Barta's bound for the XY model on a 10-site fragment of the square lattice

For 10 spins 1/2, H = Σ (SᵢˣSⱼˣ + SᵢʸSⱼʸ) over 13 bonds: 1–2, 1–4, 2–5, 3–4, 3–7, 4–5, 4–8, 5–6, 5–9, 6–10, 7–8, 8–9, 9–10. Bound the lowest energy E with total Sᶻ = 0, and the step from E to the lowest energy with Sᶻ = 1.

Bounds are rounded outwards (lower ones down, upper ones up) unless marked “about”, and the stars' minima are rounded down. Errors and the step's range come from the printed bounds.

Rotating the sublattice {1,3,5,8,10} by π about z (Marshall) makes every exchange element −1/2, so E ≥ min Hψ/ψ for any ψ > 0 on the 252 configurations with 5 spins down. If a counts antiparallel bonds, ψ = 1 has Hψ/ψ = −0.5a. As a is at most 13 and averages 13×2×5×5/(10×9) = 65/9, −6.5 ≤ E ≤ −3.611.

Take ψ = tᵃ with t = 1.17. Exchanging an antiparallel bond's spins adds −½t^(the change in a) to the diagonal energy. The worst configuration at each a:
a | configurations | down spins of the worst | Hψ/ψ
13 | 2 | {2,4,6,7,9} | −½(3t⁻² + 2t⁻³ + 5t⁻⁴ + 2t⁻⁵ + t⁻⁶) ≥ −3.706
11 | 6 | {1,4,6,7,9} | −½(t² + 5t⁻² + 4t⁻³ + t⁻⁴) ≥ −4.027
10 | 8 | {1,3,6,8,9} | −½(t + 2 + 3t⁻¹ + 4t⁻²) ≥ −4.329
9 | 44 | {1,5,6,7,9} | −½(t² + 5 + 2t⁻¹ + t⁻²) ≥ −4.405
8 | 36 | {1,4,5,6,7} | −½(t³ + t² + t + 3 + t⁻¹ + t⁻²) ≥ −4.363
7 | 68 | {2,5,6,7,8} | −½(4t² + 2t + 1) ≥ −4.408
6 | 60 | {2,3,5,6,7} | −½(2t³ + 4t²) ≥ −4.340
5 | 18 | {1,2,4,7,8} | −½(t⁴ + 2t² + 2) ≥ −3.306
4 | 8 | {1…5} | −½(t⁵ + t³ + 2t²) ≥ −3.266
3 | 2 | {1,3,4,7,8} | −½(t⁶ + t⁴ + t²) ≥ −2.904
So E ≥ −4.408. Raising t worsens the row a = 7, and lowering it a = 9. Numerically, those values of a hold 20% and 28% of the true state's weight.

For comparison, a star of d bonds with Sᶻ = m has its lowest level at −Δ/4 − ½√((d+1)²/4 + (Δ² − 1)m²) if |m| ≤ (d − 1)/2, where Δ = 0 is the zz coupling. Its polarized states, at Δd/4, lie higher. H is the sum of the stars of 2, 3 and 4 bonds around {1,3,5,8,10}, with the minima −½√(1.5² − 1×0.5²), −4/4 and −½√(2.5² − 1×0.5²), so E ≥ −3×0.708 − 1 − 1.225 = −4.349.

The eigenvector certifies −3.96343 ≤ E ≤ −3.96342. Barta's and Rayleigh's bounds, each optimized, with parameters counted after symmetry and errors relative to that upper end:
  tᵃ (1 parameter): −4.405 (11%) and −3.863 (2.5%)
  a factor per bond (8 parameters): −4.238 (6.9%) and −3.920 (1.1%)
  + pairs at distance 2 (16 parameters): −4.049 (2.2%) and −3.9606 (0.071%)
  + all pairs (20 parameters): −4.015 (1.3%) and −3.96245 (0.024%)
Rayleigh's best t is about 1.187, and at its unrounded value Barta's bound is about −4.50.

With 4 spins down, such functions give [−3.835, −3.7687]. So by them alone the step lies between −3.835 + 3.96245 = 0.12745 and −3.7687 + 4.015 = 0.2463. That sector's eigenvector certifies [−3.77061, −3.77060], and the two eigenvectors narrow the difference to [0.19281, 0.19283].